Using the spin of an open shell in a 2-RDM bound: 7 electrons in 6 orbitals of the radical cation of cyclobutanone with its C5–H11 bond stretched to 1.60 Å

C₄H₆O⁺, the radical cation of cyclobutanone (SMILES O=C1CCC1, with its heavy atoms numbered from the left), with its C5–H11 bond stretched from 1.09 to 1.60 Å. Bond lengths in Å: C2–C5 1.53. We keep 7 electrons in 6 atom-centred combinations of ROHF/6-31G orbitals of the doublet, and freeze the other 30. They are 1 = sp(O), 2 = sp(C2→C5), 3 = sp(C5→C2), 4 = sp(C5→H11), 5 = s(H11), 6 = p(O).

H = Σ h_pq E_pq + ½ Σ (pq|rs)(E_pq E_rs − δ_qr E_ps), where E_pq = a_p†a_q + b_p†b_q, and a and b annihilate up and down electrons. Our bounds are for this finite model, defined by these rounded integrals, with h_pq = h_qp, (pq|rs) = (qp|rs) = (rs|pq) and all others zero. Repulsion integrals under 3 were replaced by their mean field. All energies are in millihartree.
h11 = −3630, h22 = −2955, h33 = −2625, h44 = −2567, h55 = −2003, h66 = −3230, h12 = 35, h13 = −8, h14 = 3, h15 = −4, h16 = −18, h23 = −424, h24 = −29, h25 = −9, h26 = −168, h34 = −161, h35 = −18, h36 = −37, h45 = −181, h46 = 11, h56 = −3
(11|11) = 912, (11|22) = 320, (11|33) = 208, (11|44) = 187, (11|55) = 156, (11|66) = 707, (22|22) = 828, (22|33) = 479, (22|44) = 368, (22|55) = 231, (22|66) = 367, (33|33) = 770, (33|44) = 608, (33|55) = 301, (33|66) = 237, (44|44) = 693, (44|55) = 378, (44|66) = 210, (55|55) = 707, (55|66) = 166, (66|66) = 716
(16|16) = 103, (23|23) = 13, (24|24) = 7, (26|26) = 3, (34|34) = 60, (45|45) = 10
(11|12) = 4, (11|13) = 5, (11|16) = −3, (11|24) = −7, (11|26) = −15, (11|34) = 11, (11|35) = 3, (11|36) = 16, (22|12) = −3, (22|13) = −5, (22|16) = 6, (22|23) = 18, (22|24) = −23, (22|25) = −8, (22|26) = −4, (22|34) = 27, (22|35) = 7, (33|13) = −6, (33|16) = 7, (33|23) = 10, (33|24) = 4, (33|25) = −3, (33|34) = 25, (33|35) = 6, (33|36) = 5, (33|45) = −24, (44|13) = −5, (44|16) = 7, (44|23) = −8, (44|24) = 13, (44|34) = 26, (44|45) = −14, (44|46) = 3, (55|16) = 7, (55|24) = 11, (55|34) = 15, (55|35) = −5, (55|45) = −4, (66|16) = −5, (66|24) = −9, (66|26) = −9, (66|34) = 11, (66|35) = 3, (66|36) = 14
(12|16) = −7, (13|16) = 3, (16|26) = −3, (23|34) = 7, (34|35) = −4

How cheaply can we narrow the window on the energy E of the lowest doublet, and how much comes from its spin alone? The variational 2-RDM (two-electron reduced density matrix) lower bound, or bootstrap, is a semidefinite program. Its unknowns are the one- and two-body moments (expectation values), and it minimizes ⟨H⟩ under conditions that the true state meets. The moments that it finds, the minimizer, need not be those of any state. They can be taken real, and averaged over spin rotations. For an open shell, averaging over rotations makes the program smaller but the bound weaker. We start with the sum rules ⟨N⟩ = 7, ⟨E_pq N⟩ = 7⟨E_pq⟩ and ⟨S²⟩ = ¾, and with ⟨O†O⟩ ≥ 0 for every O that removes two electrons (the P condition), adds two (Q) or moves one (G). Our plan from the start is to take the state with Sz = S in place of the average over rotations. In the first step we compare that with some cheap conditions, and then we set a target for the gap. At each later step we try further conditions, going on to larger ones, up to a limit, if none gains much. We shortlist them by their results, and from that list keep the cheapest that meets the target, or else the cheapest that gains at least nine tenths as much as the best.

For orbital 1, say, α1 = a1†a1, β1 = b1†b1, α1′ = 1 − α1, and S1 is its spin. A configuration lists the number of electrons in each orbital. The upper bound comes from a trial state, here the lowest doublet eigenvector, at −14420.987. Its main configurations, with their weights rounded down, are 211111 33.3%, 220111 17.2%, 211201 11.1%, 202111 7.2%, 220201 6.8%, 211021 5.6%. Numbers are computed in floating point unless they are called proved. Proved bounds are rounded outwards. Unproved energies and gains can be off by 1 in their last digit, as we round them so that they add up. Working uses the printed numbers, an expectation value given without working uses the unrounded moments, and a 0 may be a small number rounded.

Step 1. P, Q and G give −14427.069, which leaves a gap of 6.082. We show a few of the moments, rounded, in units of 10⁻⁴. We mostly pick ones that differ a lot from the trial state's, or that a test below depends on.
moment | meaning | trial state | minimizer
S2·S3 | spin correlation of sp(C2→C5) and sp(C5→C2) | −3669 | −3719
S2·S6 | spin correlation of sp(C2→C5) and p(O) | −727 | −979
S3·S4 | spin correlation of sp(C5→C2) and sp(C5→H11) | 123 | 199
S5·S6 | spin correlation of s(H11) and p(O) | 11 | 114
E43 | an electron from sp(C5→C2) to sp(C5→H11) | 529 | 586
E62 | an electron from sp(C2→C5) to p(O) | 3439 | 3596
E64 | an electron from sp(C5→H11) to p(O) | −754 | −945
Against the trial state, the minimizer changes the terms of H that move no electrons by −7.59. Among the others, it saves most on moving an electron from sp(C2→C5) to p(O) (−6.37).

In this step we search separately for inequalities that involve the total spin, and reserve up to two numbered tests for them, even if other kinds of test promise more. To find the other numbered tests, we scan thousands of simple inequalities and equations at the minimizer, and pick a few that it breaks, favouring short ones with a large estimated gain.

(1) Let T = S4 + S5, the spin of sp(C5→H11) and s(H11), and R = S − T. They must couple to spin ½, so T·S = ½(S² + T² − R²) is 0 if T² = 0, and otherwise has these ranges: T² = ¾, −¼ to ¾; T² = 2, −½ to 1. So T² − T·S ≥ 0.
⟨T·R⟩ = ⟨S1·S4 + S2·S4 + S3·S4 + S4·S6 + S1·S5 + S2·S5 + S3·S5 + S5·S6⟩ = −2 + (−144) + 199 + 15 + 1 + 109 + (−168) + 114 = 124
With T·S = T² + T·R, ⟨T² − T·S⟩ = ⟨−T·R⟩ = −124, which is impossible. The trial state gives 36.

Erdahl's T1 condition is ⟨O†O + OO†⟩ ≥ 0 for any sum O of products of three annihilators. The three-body terms cancel.
(2) This tests the amplitude for moving an electron from sp(C5→H11) to s(H11) with the T1 operators u = a4a5b6, v = a4a6b6 and w = a5a6b6, writing (u,v) for ⟨u†v + vu†⟩.
(u,u) = ⟨α4α5β6 + α4′α5′β6′⟩ = ⟨1 − α4 − α5 − β6 + α4α5 + α4β6 + α5β6⟩ = −22, which is already impossible
(v,v) = ⟨α4α6β6 + α4′α6′β6′⟩ = ⟨1 − α4 − α6 − β6 + α4α6 + α4β6 + α6β6⟩ = 706
(w,w) = ⟨α5α6β6 + α5′α6′β6′⟩ = ⟨1 − α5 − α6 − β6 + α5α6 + α5β6 + α6β6⟩ = 467
(u,v) = ⟨−a6†a5 + a6†a5α4 + a6†a5β6⟩ = 57
(u,w) = ⟨a6†a4 − a6†a4α5 − a6†a4β6⟩ = −50
(v,w) = ⟨−a5†a4 + a5†a4α6 + a5†a4β6⟩ = 397
For O = 4u − v + w, (O,O) = 16(−22) + 706 + 467 − 8(57) + 8(−50) − 2(397) = −829, which is impossible. The trial state gives 395.

(3) X = β2 + β3 + β6 − α1′ − 1 takes integer values, so X(X − 1) ≥ 0.
⟨½X(X − 1)⟩ = ⟨1 + 2 α1′ − β2 − β3 − β6 − α1′β2 − α1′β3 − α1′β6 + β2β3 + β2β6 + β3β6⟩ = 10000 + 2(13) − 5600 − 4008 − 5448 − 8 − 5 − 9 + 153 + 2548 + 2321 = −30, which is impossible. The trial state gives 21.9. Mixing in 30/51.9 ≈ 58% of the trial state would repair it, so alone it can close at most that much of the gap.

T2 is like T1, but for products of a creator followed by two annihilators. T2′ extends T2 by letting each of its two squares add its own single annihilators, on any of the same orbitals, to O. Braces limit O to some orbitals. Three sets in braces give the orbitals for each of O's three factors. We can ask that a few orbitals have a positive reduced density matrix, with only the electron numbers and spins that the other orbitals can complete. Its higher moments are new unknowns, shared with any other condition on those orbitals.
A condition's cost is its number of Lagrange multipliers: one for an equation or inequality, and r(r + 1)/2 for each spin block with r rows, which makes 2034 for P, Q and G. Its least eigenvalue is that of its matrix at the current minimizer, in the moments' units, with a row for each distinct product of operators. Its gain is the rise in the bound when we add it and solve again. A density matrix has a row for each allowed state. Higher moments are chosen to make the least eigenvalue as large as possible, even where kept conditions share them.
Instead of averaging over rotations, we can take the member |ψ⟩ of the multiplet with Sz = S. Its up and down moments are then separate unknowns, the sum rules say that N↑ − 4, N↓ − 3 and S₊ = Σ a_p†b_p annihilate it, and each block has one change in Sz instead of one spin.
To search for good orbitals for a type of condition, we estimate the gains of many choices, solve with up to three of the most promising, and list the best. Other candidates may just take the orbitals of a numbered test. In all we solve with 16 conditions, and list 9.
condition | cost | least eigenvalue | gain
(3) alone | 1 | – | 0.263
(1) for every choice of orbitals | 15 | – | 0.563
T1 on {4,5,6} | 37 | −97 | 0.946
density matrix of {4,5,6} | 104 | −10 | 1.136
density matrix of {1,2,3,6} | 846 | −1.3 | 1.874
T1 on {2,3,4,5,6} | 875 | −136 | 3.733
T2′ on {2,3,6}†{3,4}{2,5,6} | 1252 | −115 | 1.726
T2 on {2,3,5,6}†{4,5}{3,4,5,6} | 1386 | −124 | 1.613
P, Q and G for Sz = S | 5772 | – | 4.342
Taking Sz = S gains most in this table, but we put a low cap on the others' cost. Adding all of T1 instead would gain 4.825 at a cost of 2695. As planned, we take Sz = S from now on, and the gap falls to 1.740. We set a target of 0.2.

Step 2.
moment | meaning | trial state | minimizer
α4 − β4 | spin density of sp(C5→H11) | 50 | −32
α5 − β5 | spin density of s(H11) | 59 | 165
S4·S6 | spin correlation of sp(C5→H11) and p(O) | −8 | −124
S5·S6 | spin correlation of s(H11) and p(O) | 11 | 113
E62 | an electron from sp(C2→C5) to p(O) | 3439 | 3459

The negative eigenvalues of the whole T1 matrix, over spin orbitals, add up to −385 in those units, with most weight on products of the orbitals 234 (10%), 235 (7%), 345 (7%) and 236 (6%). Those of T2 add up to −1905, led by 3†23 (4%), 4†23 (3%), 5†23 (3%) and 3†45 (3%).

(4) In a doublet, the spins of sp(C5→H11) and s(H11) are correlated equally along every axis, since S4·S5 − 3 S4z S5z has spin 2, which can't couple ½ to ½.
⟨S4·S5 − 3 S4z S5z⟩ = ⟨−½ α4α5 + ½ β4α5 + ½ α4β5 − a4†b5†b4a5 − ½ β4β5⟩ = −½(52) + ½(3328) + ½(3226) − 3248 − ½(14) = −4, which is impossible.

Spin-resolved P, Q and G count only the part of O|ψ⟩ whose spin equals its Sz = M ≥ 0. With O′ = [S₊, O] and O″ = [S₊, O′], its squared norm is ⟨O†O⟩ − ⟨O′†O′⟩/(2M + 2) + ⟨O″†O″⟩/(2(2M + 2)(2M + 3)). The quadrupole sum rules say that all two-body operators of spin 2 have zero expectation in a doublet.
We solve with 14 conditions, and list 9.
condition | cost | least eigenvalue | gain
T1 on {2,3,4} | 92 | −5.4 | 0.026
quadrupole sum rules | 120 | – | 0.095
T2′ on {1,2} | 216 | 0.30 | 0.000
density matrix of {3,4,5} | 218 | – | 0.253
T1 on {2,5}{4,5}{3,4,5} | 326 | −14 | 0.290
spin-resolved P | 786 | −7.3 | 0.075
spin-resolved Q | 786 | −5.1 | 0.061
T2 on {4,5}†{2,3}{2,5,6} | 1166 | −15 | 0.079
spin-resolved G | 3294 | −16 | 0.316
We keep T1 on {2,5}{4,5}{3,4,5}, and the gap falls to 1.450.

Step 3.
moment | meaning | trial state | minimizer
α4 − β4 | spin density of sp(C5→H11) | 50 | −57
α5 − β5 | spin density of s(H11) | 59 | 203
S4·S6 | spin correlation of sp(C5→H11) and p(O) | −8 | −144
S5·S6 | spin correlation of s(H11) and p(O) | 11 | 129
E62 | an electron from sp(C2→C5) to p(O) | 3439 | 3461

The negative eigenvalues of T1 add up to −349, led by 234 (8%), 236 (8%), 235 (8%) and 346 (7%). Those of T2 add up to −1762, led by 3†23 (4%), 6†23 (3%), 2†23 (3%) and 3†36 (3%).

(5) In a doublet, the spins of s(H11) and p(O) are correlated equally along every axis, since 3 S5z S6z − S5·S6 has spin 2, which can't couple ½ to ½.
⟨3 S5z S6z − S5·S6⟩ = ⟨½ α5α6 − ½ β5α6 − ½ α5β6 + a5†b6†b5a6 + ½ β5β6⟩ = ½(4301) − ½(4120) − ½(457) + (−100) + ½(391) = −42.5, which is impossible.

We solve with 12 conditions, and list 8.
condition | cost | least eigenvalue | gain
quadrupole sum rules | 120 | – | 0.099
T2′ on {1,2} | 216 | 0.37 | 0.000
density matrix of {2,3,6} | 218 | – | 0.181
T1 on {2,3,4,5} | 620 | −8.6 | 0.196
spin-resolved P | 786 | −9.0 | 0.052
spin-resolved Q | 786 | −5.6 | 0.077
T1 on {3,4,5}{3,4,5}{2,4,5,6} | 1178 | −16 | 0.571
spin-resolved G | 3294 | −16 | 0.392
The last addition has raised the gain of spin-resolved G from 0.316 to 0.392. We keep T1 on {3,4,5}{3,4,5}{2,4,5,6}, and the gap falls to 0.879.

Step 4.
moment | meaning | trial state | minimizer
α4 − β4 | spin density of sp(C5→H11) | 50 | 7
α5 − β5 | spin density of s(H11) | 59 | 125
S4·S6 | spin correlation of sp(C5→H11) and p(O) | −8 | −59
S5·S6 | spin correlation of s(H11) and p(O) | 11 | 56
E62 | an electron from sp(C2→C5) to p(O) | 3439 | 3456
Against the trial state, the minimizer changes the terms of H that move no electrons by −0.95. Among the others, it saves most on moving an electron from sp(C2→C5) to p(O) (−0.65), then a pair from sp(C5→C2) to sp(C5→H11) (−0.21).

The negative eigenvalues of T1 add up to −147, led by 234 (9%), 235 (8%), 236 (8%) and 223 (5%). Those of T2 add up to −694, led by 3†23 (4%), 2†23 (3%), 5†23 (3%) and 4†23 (3%).

(6) In a doublet, the spins of sp(C5→C2) and sp(C5→H11) are correlated equally along every axis, since 3 S3z S4z − S3·S4 has spin 2, which can't couple ½ to ½.
⟨3 S3z S4z − S3·S4⟩ = ⟨½ α3α4 − ½ β3α4 − ½ α3β4 + a3†b4†b3a4 + ½ β3β4⟩ = ½(2655) − ½(1698) − ½(2551) + (−103) + ½(1770) = −15, which is impossible.

We solve with 17 conditions, and list 11.
condition | cost | least eigenvalue | gain
quadrupole sum rules | 120 | – | 0.072
T2′ on {1,2} | 216 | 0.61 | 0.000
density matrix of {2,3,6} | 218 | – | 0.059
T1 on {2,3}{3,6}{2,3,4} | 326 | −3.8 | 0.034
T1 on {2,3,4,6} | 620 | −4.4 | 0.066
spin-resolved Q | 786 | −2.7 | 0.042
spin-resolved P | 786 | −2.8 | 0.031
T2′ on {2,3,4} | 1896 | −1.1 | 0.008
T2 on {2,3,4,6}†{2,3,6}{2,3,6} | 2508 | −1.6 | 0.003
T1 on {2,3,4,5,6} | 2660 | −7.4 | 0.313
spin-resolved G | 3294 | −6.7 | 0.200
We keep T1 on {2,3,4,5,6}, and the gap falls to 0.566.

Step 5. The unit is now 10⁻⁵.
moment | meaning | trial state | minimizer
α5 − β5 | spin density of s(H11) | 594 | 729
α6 − β6 | spin density of p(O) | 86362 | 86214
S3·S4 | spin correlation of sp(C5→C2) and sp(C5→H11) | 1231 | 1401
S4·S6 | spin correlation of sp(C5→H11) and p(O) | −76 | −162
E62 | an electron from sp(C2→C5) to p(O) | 34395 | 34488

The negative eigenvalues of T1 add up to −777, led by 234 (12%), 235 (9%), 236 (6%) and 145 (5%). Those of T2 add up to −4117, led by 3†23 (4%), 2†23 (3%), 5†23 (3%) and 4†23 (3%).

(7) In a doublet, the spins of sp(O) and sp(C5→C2) are correlated equally along every axis, since S1·S3 − 3 S1z S3z has spin 2, which can't couple ½ to ½.
⟨S1·S3 − 3 S1z S3z⟩ = ⟨½ α1′α3 − ½ β1′α3 − ½ α1′β3 − a1†b3†b1a3 + ½ β1′β3⟩ = ½(131) − ½(79) − ½(41) − 72 + ½(115) = −9, which is impossible.

We solve with 13 conditions, and list 9.
condition | cost | least eigenvalue | gain
quadrupole sum rules | 120 | – | 0.057
density matrix of {1,2,3} | 218 | – | 0.032
spin-resolved P | 786 | −17 | 0.029
spin-resolved Q | 786 | −18 | 0.032
T2′ on {2,3,4} | 1896 | −3.8 | 0.002
T1 on {1,2,3,4,5} | 2660 | −49 | 0.081
spin-resolved G | 3294 | −34 | 0.109
T1 on {2,4,5}{2,3,4,5}{1,3,4,5,6} | 4694 | −66 | 0.243
T2 on {1,2,3,6}†{1,2,3}{2,3,6} | 7080 | −21 | 0.024
We keep T1 on {2,4,5}{2,3,4,5}{1,3,4,5,6}, and the gap falls to 0.323.

Step 6.
moment | meaning | trial state | minimizer
α5 − β5 | spin density of s(H11) | 594 | 674
α6 − β6 | spin density of p(O) | 86362 | 86255
S2·S4 | spin correlation of sp(C2→C5) and sp(C5→H11) | −1228 | −1278
S2·S5 | spin correlation of sp(C2→C5) and s(H11) | 948 | 997
E62 | an electron from sp(C2→C5) to p(O) | 34395 | 34478

The negative eigenvalues of T1 add up to −121, led by 236 (12%), 226 (7%), 266 (6%) and 123 (6%). Those of T2 add up to −1357, led by 3†23 (4%), 2†23 (4%), 6†23 (3%) and 3†26 (3%).

(8) In a doublet, the spins of sp(O) and sp(C2→C5) are correlated equally along every axis, since S1·S2 − 3 S1z S2z has spin 2, which can't couple ½ to ½.
⟨S1·S2 − 3 S1z S2z⟩ = ⟨½ α1′α2 − ½ β1′α2 − ½ α1′β2 − a1†b2†b1a2 + ½ β1′β2⟩ = ½(128) − ½(89) − ½(78) − 49 + ½(122) = −7.5, which is impossible.

We solve with 14 conditions, and list 12.
condition | cost | least eigenvalue | gain
quadrupole sum rules | 120 | – | 0.047
density matrix of {1,2,3} | 218 | – | 0.012
spin-resolved Q | 786 | −12 | 0.019
spin-resolved P | 786 | −9.1 | 0.011
T2′ on {1,2,3} | 1896 | −9.4 | 0.004
T2 on {1,3}†{1,2,3,6}{1,2,3,6} | 2136 | −10 | 0.006
spin-resolved G | 3294 | −23 | 0.060
all of T1 | 8610 | −20 | 0.092
T2 on {1,2,3,4,6}†{1,2,3,6}{1,2,3,6} | 13140 | −16 | 0.013
T2 on {1,2,5,6}†{2,3,6}{1,2,3,4} | 14904 | −13 | 0.011
T2 on {1,2,3,4,5,6}†{2,3}{1,2,3,4,5,6} | 33420 | −31 | 0.130
T2′ on {2,3,4,5,6} | 36960 | −60 | 0.239
We keep T2 on {1,2,3,4,5,6}†{2,3}{1,2,3,4,5,6}, and the gap falls to 0.193.

That meets the target. All three spin-resolved conditions and the quadrupole sum rules, in place of our additions, would leave 1.303. Leaving out each addition in turn would lose 0.000, 0.000, 0.003, 0.035 and 0.130. So T1 on {2,3,4,5,6}, the costliest that the target can spare, could now be dropped, which would save 2660 and leave a gap of 0.196. For comparison, P, Q and G for Sz = S would leave 0.231 with all of T1 at a cost of 8610, or 0.011 with all of T2′ at a cost of 109632.

For the conditions that we kept, the Lagrange multipliers write H as a constant plus terms with nonnegative expectation values (a sum-of-squares certificate, too long to print). Rounding them and the trial state, checking in exact arithmetic and rounding the result outwards proves −14421.181 ≤ E ≤ −14420.987.
Evaluating the certificate in the trial state shows where the remaining gap is, rounded so as to add up: 0.006 in P, 0.012 in Q, 0.078 in G, 0.006 in T1 on {2,3,4,5,6}, 0.028 in T1 on {2,4,5}{2,3,4,5}{1,3,4,5,6} and 0.063 in T2 on {1,2,3,4,5,6}†{2,3}{1,2,3,4,5,6}. The other conditions have under 0.001 each.